Blume–Capel model on the ABC-stacked triangular lattice, with J₁, J₂, J₃, J₄, J₅ and D

The infinite ABC-stacked triangular lattice consists of the integer points (x, y, z) with x − y ≡ z mod 3, with metric R² = x² + xy + y² + 4z². Each site has a spin S = 0 or ±1, and H = Σ J SᵢSⱼ + Σ D Sᵢ², counting each pair once, with couplings labelled by symmetry class.

class | R² | example | pairs per site
1 | 3 | (0,0,0) to (1,1,0) | 3
2 | 5 | (0,0,0) to (1,0,1) | 3
3 | 8 | (0,0,0) to (0,2,1) | 3
4 | 9 | (0,0,0) to (3,0,0) | 3
5 | 11 | (0,0,0) to (2,1,1) | 6

Bound the ground-state energy per site, E₀, for (J₁, J₂, J₃, J₄, J₅, D) = (3, 1, −1, 1, 1, 1), (12, 4, 1, −1, −3, 1), (5, 2, 1, −1, 1, 3) and (8, −5, −2, −1, −1, 9).

With spatial averages Q = ⟨S²⟩ and C = ⟨SᵢSⱼ⟩, the energy per site is E = 3J₁C₁ + 3J₂C₂ + 3J₃C₃ + 3J₄C₄ + 6J₅C₅ + DQ. An inequality that holds in every state of a small cluster can be averaged over all the cluster's symmetry images. That makes it a linear constraint on these moments in any configuration, periodic or not. Below, a, b, c, … are the values on a cluster's sites, in order, and brackets give the classes of their pairs. Each step adds a constraint that the last optimum violates, and minimizes E again. The steps were picked from a wider search, with the final certificate known.

For (3, 1, −1, 1, 1, 1), E = Q + 9C₁ + 3C₂ − 3C₃ + 3C₄ + 6C₅. Term by term, E ≥ −24 at the moments (Q, C₁, C₂, C₃, C₄, C₅) = (0, −1, −1, 1, −1, −1).
On the pair a (0,0,0), b (0,2,1) [in class 3], the integer N = a−b has ⟨N⟩ = 0 and ⟨N²⟩ = 2Q − 2C₃, so N(N−1) ≥ 0 gives L₁ = Q − C₃ ≥ 0. It was −1 at the last optimum; now linear programming gives E ≥ −23 at (1, −1, −1, 1, −1, −1).
On the triangle a (0,0,0), b (−1,2,0), c (2,1,1) [ab in class 1; ac, bc in 5], ab + ac + bc ≥ −1 in all 3³ states, so L₂ = 1 + C₁ + 2C₅ ≥ 0. It was −2; now E ≥ −17 at (1, −1, −1, 1, −1, 0).
On (2,−1,0), (0,0,0), (1,1,0) [all pairs in class 1], ab + ac + bc ≥ −1 in all 3³ states, so L₃ = 1 + 3C₁ ≥ 0. It was −2; now E ≥ −13 at (1, −1/3, −1, 1, −1, −1/3).
On (0,0,0), (3,0,0), (0,3,0) [all pairs in class 4], ab + ac + bc ≥ −1 in all 3³ states, so L₄ = 1 + 3C₄ ≥ 0. It was −2; now E ≥ −11 at (1, −1/3, −1, 1, −1/3, −1/3).
On (0,0,0), (1,1,0), (1,0,1) [ab in 1; ac, bc in 2], ab + ac + bc ≥ −1 in all 3³ states, so L₅ = 1 + C₁ + 2C₂ ≥ 0. It was −4/3; now E ≥ −9 at (1, −1/3, −1/3, 1, −1/3, −1/3).
The certificate is E + 9 = L₁ + 3L₂ + (3/2)L₃ + L₄ + (3/2)L₅ + 2(1 − C₃), in which no term is negative. From above, a search of periodic cells suggests S = −1 where y ≡ 0 mod 2; otherwise S = +1 (2-site cell). Per cell SᵢSⱼ sums to −2 over 6, −2 over 6, 6 over 6, −2 over 6 and −4 over 12 pairs, which matches the optimum, so E₀ = −9.
Relative to the ordering energy (a uniformly random configuration’s energy minus this one’s), 2/3 + 9 = 29/3, the gap went 155%, 145%, 83%, 41%, 21%, 0, and dropping one constraint reopens it to 10% (L₁), 41% (L₂), 31% (L₃), 21% (L₄) or 21% (L₅). For general couplings the multipliers are D on L₁, 3J₅ on L₂, (2J₁ − J₂ − 2J₅)/2 on L₃, J₄ on L₄, 3J₂/2 on L₅ and −3J₃ − D on (1 − C₃). Varying J₂ alone, the proof holds for 0 ≤ J₂ ≤ 4.

For (12, 4, 1, −1, −3, 1), E = Q + 36C₁ + 12C₂ + 3C₃ − 3C₄ − 18C₅. With L₁ to L₅, E ≥ −40 at (0, −1/3, −1/3, −1, 1, 1).
On (0,0,0), (2,1,1) [in class 5], (b−a)(b−a−1) ≥ 0 gives L₆ = Q − C₅ ≥ 0. It was −1; now E ≥ −39 at (1, −1/3, −1/3, −1, 1, 1).
On the sites of L₂, (a+b−2c)(a+b−2c−1) ≥ 0 gives L₇ = 3Q + C₁ − 4C₅ ≥ 0. It was −4/3; now E ≥ −33 at (1, −1/3, −1/3, −1, 1, 2/3).
On (0,0,0), (3,0,0), (0,2,1) [ac in 3; ab in 4; bc in 5], (a−2b+c)(a−2b+c−1) ≥ 0 gives L₈ = 3Q + C₃ − 2C₄ − 2C₅ ≥ 0. It was −4/3; now E ≥ −31 at (1, −1/3, −1/3, −1, 1/3, 2/3).
On the sites of L₂, ab − ac − bc ≥ −1 in all 3³ states, so L₉ = 1 + C₁ − 2C₅ ≥ 0. It was −2/3; now E ≥ −26 at (1, −1/3, −1/3, −1, 2/3, 1/3).
On (0,0,0), (0,3,0), (1,0,1) [ac in 2; ab in 4; bc in 5], −ab + ac − bc ≥ −1 in all 3³ states, so L₁₀ = 1 + C₂ − C₄ − C₅ ≥ 0. It was −1/3; now E ≥ −227/9 at (7/9, −1/3, −1/3, −1, 1/3, 1/3).
On the sites of L₁, a² + b² + 2ab ≥ 0 in all 3² states, so L₁₁ = Q + C₃ ≥ 0. It was −2/9; now E ≥ −25 at (1, −1/3, −1/3, −1, 1/3, 1/3).
On a (0,0,0), b (1,1,0), c (−1,2,0), d (1,0,1), e (0,2,1), add these lines, whose means follow the arrows:
  ab + ac + bc + de → 4C₁
  ad + bd + be + ce → 4C₂
  ae + cd → 2C₃
Over 3⁵ states the least sum is −2, so L₁₂ = 1 + 2C₁ + 2C₂ + C₃ ≥ 0. It was −4/3; now E ≥ −193/9 at (5/9, −1/3, −1/3, 1/3, 1/3, 1/3).
On the rectangle a (2,−1,0), b (0,0,0), c (2,1,1), d (0,2,1) [ab, cd in 1; ac, bd in 3; ad, bc in 5], N = c+d−a−b has ⟨N⟩ = 0 and ⟨N²⟩ = 4Q + 4C₁ − 4C₃ − 4C₅, so N(N−1) ≥ 0 gives L₁₃ = Q + C₁ − C₃ − C₅ ≥ 0. It was −4/9; now E ≥ −21 at (1, −1/3, −1/3, 1/3, 1/3, 1/3).
The certificate is E + 21 = (25/4)L₃ + (27/4)L₉ + 3L₁₀ + (9/2)L₁₂ + (3/2)L₁₃ + (1/2)(1 − Q). Take S = −1 where y + 2z ≡ 0, 1 mod 4; otherwise S = +1 (4-site cell). Per cell SᵢSⱼ sums to −4 over 12, −4 over 12, 4 over 12, 4 over 12 and 8 over 24 pairs, which matches the optimum, so E₀ = −21.
Relative to the ordering energy, 2/3 + 21 = 65/3, the gap went 88%, 83%, 55%, 46%, 23%, 19%, 18%, 2.1%, 0, and dropping one constraint reopens it to 51% (L₃), 21% (L₉), 9.2% (L₁₀), 18% (L₁₂) or 2.1% (L₁₃). As C₅ = 1/3 + (1/6)L₃ − (1/2)L₉, any configuration within ε of E₀ has 1/3 − (2/27)ε ≤ C₅ ≤ 1/3 + (2/75)ε.

For (5, 2, 1, −1, 1, 3), E = 3Q + 15C₁ + 6C₂ + 3C₃ − 3C₄ + 6C₅. With L₁ to L₁₃, E ≥ −10 at (1/3, −1/3, −1/3, 1/3, 1, −1/3).
On (0,0,0), (3,0,0) [in class 4], (a−b)(a−b−1) ≥ 0 gives L₁₄ = Q − C₄ ≥ 0. It was −2/3; now E ≥ −8 at (0, −1/3, −1/6, 0, 0, −1/3).
On a (2,−1,0), b (0,0,0), c (1,1,0), d (2,1,1), e (0,2,1), add:
  ab + ac + bc + de → 4C₁
  cd + ce → 2C₂
  ad + be → 2C₃
  ae + bd → 2C₅
Over 3⁵ states the least sum is −2, so L₁₅ = 1 + 2C₁ + C₂ + C₃ + C₅ ≥ 0. It was −1/6, but (1/3, −1/3, −1/3, 1/3, 1/3, −1/3) still reaches −8.
On a (0,0,0), b (−2,1,0), c (1,1,0), d (0,−1,1), e (0,2,1), add:
  b² + c² + d² + e² → 4Q
  ac − ab → 0, in class 1
  ad − 2ce → −C₂
  −ae − 2bd → −3C₃
  −2(bc + de) → −4C₄
  2(be + cd) → 4C₅
Over 3⁵ states the least sum is 0, so L₁₆ = 4Q − C₂ − 3C₃ − 4C₄ + 4C₅ ≥ 0. It was −2; now E ≥ −20/3 at (1/9, −1/3, −1/9, −1/9, 1/9, −1/9).
The certificate is E + 20/3 = (5/3)L₃ + (5/3)L₁₂ + (1/3)L₁₄ + (10/3)L₁₅ + (2/3)L₁₆. Take S = −1 where 2x + z ≡ 0, 1, 2 mod 6; otherwise S = +1 (6-site cell). Per cell SᵢSⱼ sums to −6 over 18, −2 over 18, −2 over 18, 18 over 18 and −4 over 36 pairs, and the moments are (1, −1/3, −1/9, −1/9, 1, −1/9), so E₀ = −20/3.
Relative to the ordering energy, 2 + 20/3 = 26/3, the gap went 38%, 15%, 15%, 0, and dropping one constraint reopens it to 22% (L₃), 5.5% (L₁₂), 0.89% (L₁₄), 15% (L₁₅) or 15% (L₁₆). The simpler choice of S = −1 where y ≡ 0, 1 mod 4; otherwise S = +1 (4-site cell) has moments (1, −1/3, 1/3, −1/3, 1/3, −1/3), so the certificate's nonzero terms are L₁₂ = 2/3, L₁₄ = 2/3 and L₁₆ = 2, and it lies (5/3)·(2/3) + (1/3)·(2/3) + (2/3)·2 = 8/3 above the lower bound.

For (8, −5, −2, −1, −1, 9), E = 9Q + 24C₁ − 15C₂ − 6C₃ − 3C₄ − 6C₅. With L₁ to L₁₆, E ≥ −21 at (7/15, −1/3, 1, −1/15, 7/15, 1/5).
On (0,0,0), (1,0,1) [in class 2], (a−b)(a−b−1) ≥ 0 gives L₁₇ = Q − C₂ ≥ 0. It was −8/15; now E ≥ −41/2 at (1, −1/3, 1, 1/3, 5/6, 1/3).
On the sites of L₅, (a+b−2c)(a+b−2c−1) ≥ 0 gives L₁₈ = 3Q + C₁ − 4C₂ ≥ 0. It was −4/3; now E ≥ −63/4 at (1, −1/3, 2/3, 1/3, 11/12, 1/3).
On a (0,0,0), b (1,1,0), c (−1,2,0), d (1,0,1), e (2,1,1), f (0,2,1) [ab, ac, bc, de, df, ef in 1; ad, bd, be, bf, cf in 2; af, cd in 3; ae, ce in 5], N = a+b+c−d−e−f has ⟨N⟩ = 0 and ⟨N²⟩ = 6Q + 12C₁ − 10C₂ − 4C₃ − 4C₅, so N(N−1) ≥ 0 gives L₁₉ = 3Q + 6C₁ − 5C₂ − 2C₃ − 2C₅ ≥ 0. It was −11/3; now E ≥ −5 at (1, −1/3, 5/9, −37/63, 1, −19/63).
The certificate is E + 5 = 2L₃ + 3L₁₉ + 3(1 − C₄). Take S = +1 where y ≡ 0 mod 3; otherwise S = −1 (3-site cell). Per cell SᵢSⱼ sums to −3 over 9, 1 over 9, 1 over 9, 9 over 9 and 2 over 18 pairs, and the moments are (1, −1/3, 1/9, 1/9, 1, 1/9), so E₀ = −5.
Relative to the ordering energy, 6 + 5 = 11, the gap went 145%, 141%, 98%, 0, and dropping one constraint reopens it to 9.1% (L₃) or 98% (L₁₉). The simpler choice of S = 0 everywhere has moments (0, 0, 0, 0, 0, 0), so the certificate's nonzero terms are L₃ = 1 and 1 − C₄ = 1, and it lies 2·1 + 3·1 = 5 above the lower bound.

The searches whose results were kept took 1 s.